A particle in a floor plan of 16 rectangles

· · · A B ·
· C D E F G
H I J K L ·
M · N O · ·
P · · · · ·

The columns are 2, 4, 1, 4, 1 and 2 wide, and the rows, from the top, 2, 1, 4, 2 and 4 high. Bound the lowest eigenvalue λ of the continuum −∇² in the lettered region, with ψ = 0 on its walls. How is the kinetic energy shared between the directions?

Bounds, including the ranges in percent, are rounded outwards (lower ones down, upper ones up). Gaps and those ranges come from the printed bounds.

Enlarging the region lowers λ, so the enclosing 14×13 box gives λ ≥ π²(1/196 + 1/169) ≥ 0.1087. Rounding it into a disc of the same area 92 also lowers it (Faber–Krahn), so λ ≥ 2.4048²π/92 ≥ 0.1974. Along a wall-to-wall chord of length ℓ, the kinetic energy is at least π²/ℓ² per unit probability. Summed over the axis-parallel chords through a point, 1/ℓ² is 1/144 + 1/100 = 61/3600 in H; 1/144 + 1/81 = 25/1296 in E and K; 1/144 + 1/49 = 193/7056 in D, F, J and L; 1/144 + 1/25 = 169/3600 in C and I; 1/81 + 1/25 = 106/2025 in A and O; 1/49 + 1/25 = 74/1225 in B and N; and no less in G, M and P. So λ ≥ 61π²/3600 ≥ 0.1672.

The inscribed 10×5 rectangle CDEFIJKL gives λ ≤ π²/20 ≤ 0.4935. A better trial state mixes the normalized ground states of four rectangles, each extended by zero: u₁ on CDEFIJKL (10×5, level 0.4935), u₂ on ABEFKL (5×7, level 0.5963), u₃ on DEJKNO (5×7, level 0.5963) and u₄ on HIJKL (12×4, level 0.6854). Where they overlap, (∫uᵢuⱼ, ∫∇uᵢ·∇uⱼ) is (0.515, 0.155) for u₁u₂; (0.649, 0.195) for u₁u₃; (0.884, 0.410) for u₁u₄; (0.579, 0.160) for u₂u₃; (0.334, 0.0904) for u₂u₄; (0.543, 0.147) for u₃u₄. These are rounded to the safe side, and ψ = 10u₁ + 7u₂ + 7u₃ + u₄ has ∫ψ² ≥ 448.66 and ∫|∇ψ|² ≤ 184.6764, so λ ≤ 0.4117.

Hersch's method gives each shared edge its own number p, and adds p∫ψ² over that edge to the energy on one side and −p∫ψ² on the other, which changes nothing in total. Each rectangle then separates into intervals with these Robin coefficients at their ends (∞ at walls), and λ is at least the lowest rectangle's level. The table gives each interval's two coefficients and its ground state, with rounded constants and coordinates measured within the rectangle, and adds up the exact levels, each rounded down.

rectangle | x ends: ground state | y ends: ground state | level ≥
A | (∞, 0.89): sin(0.631x) | (−0.55, ∞): sinh(0.277(2−y)) | 0.398 − 0.077 = 0.321
B | (−0.89, ∞): sin(0.568(1−x)) | (−0.5, ∞): (2−y) | 0.322
C | (∞, −0.18): sin(0.223x) | (−0.91, ∞): sin(0.515(1−y)) | 0.049 + 0.265 = 0.314
D | (0.18, −0.61): cosh(0.791x + 0.23) | (−0.66, ∞): sin(0.976(1−y)) | −0.626 + 0.953 = 0.327
E | (0.61, 0.75): sin(0.478(4−x) + 0.57) | (−0.29, 0.55): sin(0.304(1−y) + 0.50) | 0.228 + 0.092 = 0.320
F | (−0.75, 3.09): sin(0.112(1−x) + 0.036) | (−0.1, 0.5): cos(0.555y + 0.18) | 0.012 + 0.308 = 0.320
G | (−3.09, ∞): sinh(3.09(2−x)) | (∞, ∞): sin(πy) | −9.548 + 9.869 = 0.321
H | (∞, −0.59): sinh(0.374x) | (1.46, ∞): sin(0.677(4−y)) | −0.140 + 0.458 = 0.318
I | (0.59, −0.31): sinh(0.290x + 0.54) | (∞, 0.91): sin(0.633y) | −0.085 + 0.401 = 0.316
J | (0.31, −0.19): cos(0.242x − 0.91) | (1.03, 0.66): sin(0.507y + 0.46) | 0.058 + 0.257 = 0.315
K | (0.19, 0.96): sin(0.403(4−x) + 0.40) | (0.51, 0.29): cos(0.390y − 0.92) | 0.162 + 0.151 = 0.313
L | (−0.96, ∞): sin(0.345(1−x)) | (∞, 0.1): sin(0.448y) | 0.119 + 0.200 = 0.319
M | (∞, ∞): sin(πx/2) | (1.46, −1.46): exp(1.46y) | 2.467 − 2.132 = 0.335
N | (∞, −0.52): sin(1.14x) | (∞, −1.03): sinh(0.992y) | 1.309 − 0.984 = 0.325
O | (0.52, ∞): sin(0.576(4−x)) | (∞, −0.51): sinh(0.123y) | 0.332 − 0.016 = 0.316
P | (∞, ∞): sin(πx/2) | (∞, −1.46): sinh(1.46y) | 2.467 − 2.132 = 0.335

Hence λ ≥ 0.313, set by K. Subdividing tightens this. Each row below uses the optimal p on its grid for the lower bound, and Rayleigh–Ritz with piecewise biquadratic functions for the upper one. Graded parts grow as 1:3:5:… from both ends.

parts per side | numbers p | functions | lower | upper | gap/upper | time
1 | 20 | 41 | 0.316 | 0.343 | 7.9% | 8 ms
2 equal | 104 | 209 | 0.322 | 0.339 | 5.0% | 20 ms
4 equal | 464 | 929 | 0.3287 | 0.3364 | 2.3% | 50 ms
8 equal | 1952 | 3905 | 0.3322 | 0.3358 | 1.1% | 0.2 s
8 graded | 1952 | 3905 | 0.3337 | 0.3354 | 0.51% | 0.2 s
16 graded | 8000 | 16001 | 0.33481 | 0.33530 | 0.15% | 1.2 s

The certificate's 0.313 closes 84% of the gap between Faber–Krahn's 0.1974 and the upper bound 0.33530.

Let T be the ground state's kinetic energy along the x axis. Multiplying that term by t is the same as dividing lengths along the axis by √t, and the new level is at most 0.33530 + (t − 1)T.

t | lower | upper | hence
0.25 | 0.19657 | 0.19694 | T ≤ 0.185
0.64 | 0.27735 | 0.27800 | T ≤ 0.161
0.81 | 0.30596 | 0.30669 | T ≤ 0.155
1.21 | 0.36276 | 0.36365 | T ≥ 0.130
1.44 | 0.39074 | 0.39169 | T ≥ 0.126
4 | 0.6234 | 0.6248 | T ≥ 0.0960

With 0.33481 ≤ λ ≤ 0.33530, T is 38% to 47% of λ along x (the best trial state has 42.5%).